When does the tail (r − 2)²/r⁸ outside a hard core first bind in the s wave? Pointwise and averaged bounds

Take H = −∇² − g v(r) (ħ = 1, mass ½) in the continuum in three dimensions, with v(r) = (r − 2)²/r⁸ outside a hard core at r = 1, where the wavefunction vanishes. Bound states with ℓ = 0 appear at g = g₁, g₂, …. Write the radial function at zero energy as f/r, and bound g₁ by iterating from f₀ = 1 − 1/r². Compare the start 1 − 1/r⁴, and the case of ℓ = 1.

Bounds are rounded outwards (lower ones down, upper ones up), and Temple's parameter ρ is rounded down. Errors and gaps come from the printed numbers.

Let h = Gf be the bounded solution of −h″ = v f with h(1) = 0. G has a positive kernel and eigenvalues 1/gⱼ, so g₁ lies between the extremes of f/Gf for any positive f (Collatz–Wielandt). Put fₙ₊₁ = Gfₙ.

v f₀ = 1/r⁶ − 4/r⁷ + 3/r⁸ + 4/r⁹ − 4/r¹⁰
f₁ = 1/252 − 1/(20r⁴) + 2/(15r⁵) − 1/(14r⁶) − 1/(14r⁷) + 1/(18r⁸)
f₀/f₁ has an interior minimum just above 110 at r ≈ 1.06, and has its maximum 1/(1/252) = 252 at r = ∞.
v f₁ = 1/(252r⁶) − 1/(63r⁷) + 1/(63r⁸) − 1/(20r¹⁰) + 1/(3r¹¹) − 169/(210r¹²) + 157/(210r¹³) + 1/(18r¹⁴) − 32/(63r¹⁵) + 2/(9r¹⁶)
f₂ = 1399/50450400 − 1/(5040r⁴) + 1/(1890r⁵) − 1/(2646r⁶) + 1/(1440r⁸) − 1/(270r⁹) + 169/(23100r¹⁰) − 157/(27720r¹¹) − 1/(2808r¹²) + 16/(5733r¹³) − 1/(945r¹⁴)
f₁/f₂ has its minimum, from the slopes, (11/630)/(215/1513512) = 132132/1075 ≈ 122.91 at r = 1, and has its maximum (1/252)/(1399/50450400) = 200200/1399 ≈ 143.10 at r = ∞. Then f₃ and f₄ are found in the same way, but not written out.

G is symmetric, so aᵢ₊ⱼ = ∫₁^∞ v fᵢ fⱼ dr depends only on i + j, and each aₖ/aₖ₊₁ is a Rayleigh quotient above g₁.
a₀ = 1/5 − 2/3 + 2/7 + 1 − 7/9 − 2/5 + 4/11 = 17/3465 ≈ 0.004906205
a₁ = 1433/38594556 ≈ 0.00003712959, a₀/a₁ = 946764/7165 ≈ 132.1373
a₂ ≈ 2.8855746×10⁻⁷, a₁/a₂ ≈ 128.6731
a₃ ≈ 2.2516172×10⁻⁹, a₂/a₃ ≈ 128.1556
a₄ ≈ 1.7581606×10⁻¹¹, a₃/a₄ ≈ 128.0666

Temple's inequality needs a number ρ ≤ g₂. Here Tr G = ∫₁^∞ r v (1 − 1/r) dr = 1/84 ≈ 0.011905, so g₁ ≤ a₁/a₂ ≤ 128.7 gives g₂ ≥ 1/(1/84 − 1/128.7) ≥ 241. With ρ = 241, g₁ ≥ (ρaₖ₊₁ − aₖ)/(ρaₖ₊₂ − aₖ₊₁) if the numerator is positive, and k = 0 gives about 0.00404203/0.0000324128. The row for fₙ gives the extremes of fₙ₋₁/fₙ, and then Temple's lower and Rayleigh's upper bound from the unrounded moments up to a₂ₙ, each pair with its relative gap.

iterate | least ratio | greatest | gap/g₁ | Temple | Rayleigh | gap/g₁
f₁ | 110 | 252 | 111% | 124.7 | 128.68 | 3.1%
f₂ | 122.9 | 144 | 16% | 127.965 | 128.067 | 0.080%
f₃ | 126.8 | 130.1 | 2.6% | 128.0435 | 128.04709 | 0.0028%
f₄ | 127.78 | 128.36 | 0.45% | 128.04622 | 128.046359 | 0.00011%

A validated node count gives 128.0463299 < g₁ < 128.0463301, and g₂ ≈ 655.7. Measured from the middle of that interval, the last step divided the least ratio's error by 4.7 and Rayleigh's by 26. Knowing g₂ ≥ 655 would raise Temple's bound at f₂ to 128.0450, and cut its error from 0.064% to 0.0010%.

Starting instead from f₀ = 1 − 1/r⁴:
v f₀ = 1/r⁶ − 4/r⁷ + 4/r⁸ − 1/r¹⁰ + 4/r¹¹ − 4/r¹²
f₁ = 169/27720 − 1/(20r⁴) + 2/(15r⁵) − 2/(21r⁶) + 1/(72r⁸) − 2/(45r⁹) + 2/(55r¹⁰)
f₀/f₁ has an interior minimum just above 120.6 at r ≈ 1.1, and has an interior maximum just below 169 at r ≈ 2.5.
v f₁ = 169/(27720r⁶) − 169/(6930r⁷) + 169/(6930r⁸) − 1/(20r¹⁰) + 1/(3r¹¹) − 29/(35r¹²) + 32/(35r¹³) − 185/(504r¹⁴) − 1/(10r¹⁵) + 89/(330r¹⁶) − 32/(99r¹⁷) + 8/(55r¹⁸)
f₂ = 39097/857656800 − 169/(554400r⁴) + 169/(207900r⁵) − 169/(291060r⁶) + 1/(1440r⁸) − 1/(270r⁹) + 29/(3850r¹⁰) − 8/(1155r¹¹) + 185/(78624r¹²) + 1/(1820r¹³) − 89/(69300r¹⁴) + 2/(1485r¹⁵) − 1/(1870r¹⁶)
f₁/f₂ has an interior minimum just above 126.2 at r ≈ 1.04, and has its maximum (169/27720)/(39097/857656800) = 5228860/39097 ≈ 133.74 at r = ∞.
a₀ = 1/5 − 2/3 + 4/7 − 2/9 + 4/5 − 8/11 + 1/13 − 2/7 + 4/15 = 592/45045 ≈ 0.01314241
a₁ ≈ 0.0001020099, a₀/a₁ = 33128172/257137 ≈ 128.8347
a₂ ≈ 7.959189×10⁻⁷, a₁/a₂ ≈ 128.1662
So a₁/a₂ gives g₁ ≤ 128.17, an error of 0.097% instead of 0.49%, and f₁/f₂ lies between 126.2 and 133.8, a gap of 5.9% instead of 16%.

For ℓ = 1, the radial function is f/r², −h″ + 2h′/r = v f with h(1) = 0, and aᵢ₊ⱼ = ∫₁^∞ v fᵢ fⱼ dr/r². From f₀ = 1 − 1/r²:
v f₀ = 1/r⁶ − 4/r⁷ + 3/r⁸ + 4/r⁹ − 4/r¹⁰
f₁ = 41/13860 − 1/(28r⁴) + 1/(10r⁵) − 1/(18r⁶) − 2/(35r⁷) + 1/(22r⁸)
f₀/f₁ has an interior minimum just above 146 at r ≈ 1.08, and has its maximum 1/(41/13860) = 13860/41 ≈ 338.05 at r = ∞. Then f₂ is found in the same way, but not written out.
a₀ = 1/7 − 1/2 + 2/9 + 4/5 − 7/11 − 1/3 + 4/13 = 277/90090 ≈ 0.003074703
a₁ = 18548/988512525 ≈ 0.00001876355, a₀/a₁ = 6078765/37096 ≈ 163.8658
a₂ ≈ 1.1605131×10⁻⁷, a₁/a₂ ≈ 161.6832
a₃ ≈ 7.1932843×10⁻¹⁰, a₂/a₃ ≈ 161.3329
a₄ ≈ 4.4605342×10⁻¹², a₃/a₄ ≈ 161.2651
Tr G = 37/3780 ≈ 0.0097884 and g₁ ≤ a₁/a₂ ≤ 161.7 allow ρ = 277. Temple's quotient at f₂ is about (8.32027×10⁻⁸)/(5.16240×10⁻¹⁰), so the moments give 161.170 ≤ g₁ ≤ 161.266, while f₁/f₂ lies between 156.7 and 178. These gaps are 0.060% and 13% of the node count's g₁ ≈ 161.2.